21 free fermions in a polyomino of 14 squares

A B C ·
D E F ·
G H I J
K L M N

A to N are unit squares. Spinless fermions fill the lowest 21 levels λₙ of the continuum −∇² in their union, which has hard walls. Bound each level and the total energy. Which level is sin πx sin πy?

Bounds are rounded outwards (lower ones down, upper ones up). Gaps and percentages come from the printed bounds.

With area 14, the Li–Yau bound on the sum is 2π×21²/14 ≥ 197.9. Cutting the region into rectangles, and freeing each side that isn't entirely wall, lowers every level. A rectangle's levels are π² times the sum of (half-waves/length)² along x and y:

piece | size | hard on | levels/π²
ABCDEFGHIKLM | 3×4 | left, bottom, top | (1/6)² + (1/4)² = 13/144; (1/6)² + (1/2)² = 5/18; (1/2)² + (1/4)² = 5/16; (1/2)² + (1/2)² = 1/2; (1/6)² + (3/4)² = 85/144; (5/6)² + (1/4)² = 109/144; (1/2)² + (3/4)² = 13/16; (5/6)² + (1/2)² = 17/18; (1/6)² + 1 = 37/36; (1/2)² + 1 = 5/4; (5/6)² + (3/4)² = 181/144; (7/6)² + (1/4)² = 205/144; (1/6)² + (5/4)² = 229/144; (7/6)² + (1/2)² = 29/18; (5/6)² + 1 = 61/36; (1/2)² + (5/4)² = 29/16; (7/6)² + (3/4)² = 277/144; (5/6)² + (5/4)² = 325/144; (1/6)² + (3/2)² = 41/18; too high: (3/2)² + (1/4)² = 37/16
JN | 1×2 | right, bottom, top | (1/2)² + (1/2)² = 1/2; (1/2)² + 1 = 5/4; too high: (1/2)² + (3/2)² = 5/2

Hard partitions raise every level:

piece | size | levels/π²
ABCDEFGHIKLM | 3×4 | (1/3)² + (1/4)² = 25/144; (1/3)² + (1/2)² = 13/36; (2/3)² + (1/4)² = 73/144; (1/3)² + (3/4)² = 97/144; (2/3)² + (1/2)² = 25/36; (2/3)² + (3/4)² = 145/144; 1 + (1/4)² = 17/16; (1/3)² + 1 = 10/9; 1 + (1/2)² = 5/4; (2/3)² + 1 = 13/9; 1 + (3/4)² = 25/16; (1/3)² + (5/4)² = 241/144; (4/3)² + (1/4)² = 265/144; 1 + 1 = 2; (2/3)² + (5/4)² = 289/144; (4/3)² + (1/2)² = 73/36; (4/3)² + (3/4)² = 337/144; (1/3)² + (3/2)² = 85/36; 1 + (5/4)² = 41/16; too high: (2/3)² + (3/2)² = 97/36
JN | 1×2 | 1 + (1/2)² = 5/4; 1 + 1 = 2; too high: 1 + (3/2)² = 13/4

Crouzeix–Raviart levels μₙ on triangles of diameter at most h give 1/λₙ ≤ 1/μₙ + (0.1893h)² (Liu). This proves λ₂₃ ≥ 25.3, which lets the Lehmann–Goerisch method turn 22 piecewise polynomial Ritz functions into lower bounds. Level by level, there are four lower bounds and two upper ones:

n | ≥ cut | ≥ enclosing 4×4 box | ≥ Liu | ≥ Lehmann | ≤ Ritz | ≤ partitioned
1 | 0.89 | 1.23 | 1.57 | 1.5798 | 1.5799 | 1.72
2 | 2.74 | 3.08 | 3.24 | 3.2547 | 3.2548 | 3.57
3 | 3.08 | 3.08 | 4.19 | 4.2212 | 4.2213 | 5.01
4 | 4.93 | 4.93 | 5.74 | 5.7742 | 5.7743 | 6.65
5 | 4.93 | 6.16 | 6.56 | 6.6046 | 6.6048 | 6.86
6 | 5.82 | 6.16 | 7.58 | 7.6364 | 7.6365 | 9.94
7 | 7.47 | 8.01 | 9.34 | 9.4470 | 9.4471 | 10.49
8 | 8.01 | 8.01 | 10.48 | 10.5753 | 10.5754 | 10.97
9 | 9.32 | 10.48 | 10.77 | 10.8630 | 10.8631 | 12.34
10 | 10.14 | 10.48 | 12.20 | 12.3369 | 12.3371 | 12.34
11 | 12.33 | 11.10 | 12.48 | 12.6386 | 12.6388 | 14.26
12 | 12.33 | 12.33 | 14.43 | 14.6481 | 14.6482 | 15.43
13 | 12.40 | 12.33 | 15.60 | 15.8317 | 15.8319 | 16.52
14 | 14.05 | 15.42 | 16.30 | 16.5133 | 16.5139 | 18.17
15 | 15.69 | 15.42 | 16.97 | 17.2133 | 17.2139 | 19.74
16 | 15.90 | 16.03 | 18.85 | 19.1446 | 19.1459 | 19.74
17 | 16.72 | 16.03 | 19.26 | 19.6052 | 19.6064 | 19.81
18 | 17.88 | 17.88 | 19.35 | 19.7391 | 19.7393 | 20.02
19 | 18.98 | 17.88 | 21.69 | 22.1431 | 22.1464 | 23.10
20 | 22.27 | 19.73 | 22.67 | 23.0621 | 23.0739 | 23.31
21 | 22.48 | 20.97 | 23.53 | 24.0454 | 24.0594 | 25.30

Below, bracketing sums the cut and partitioned columns, and the finer Liu row and the last row sum theirs. The other rows are separate runs. Rows with a polynomial degree use Lehmann–Goerisch and Ritz, on meshes that are plain or graded towards the re-entrant corners. Liu's totals are compared with the last upper bound.

method | size | total ≥ | total ≤ | gap/upper | time
bracketing | 2 and 2 pieces | 238 | 296 | 20% | –
Liu, h = 0.50 | 320 edges | 224.1 | – | 19% | 60 ms
Liu, h = 0.13 | 5312 edges | 272.8 | – | 1.5% | 0.8 s
degree 2 | 97 functions | no bound, as Ritz value 22 is 28.49 | 301.7 | – | 8 ms
degree 3 | 229 functions | 260 | 279 | 6.8% | 30 ms
degree 3, graded | 331 functions | 262 | 279 | 6.1% | 40 ms
degree 5, graded | 1241 functions | 276.877 | 276.913 | 0.013% | 0.1 s

The function sin πx sin πy vanishes on every grid line, so 2π² = 19.739… is an exact level. Only the enclosure of λ₁₈ contains it, so it is that level, and simple. It has 14 nodal domains, where Courant's theorem allows 18.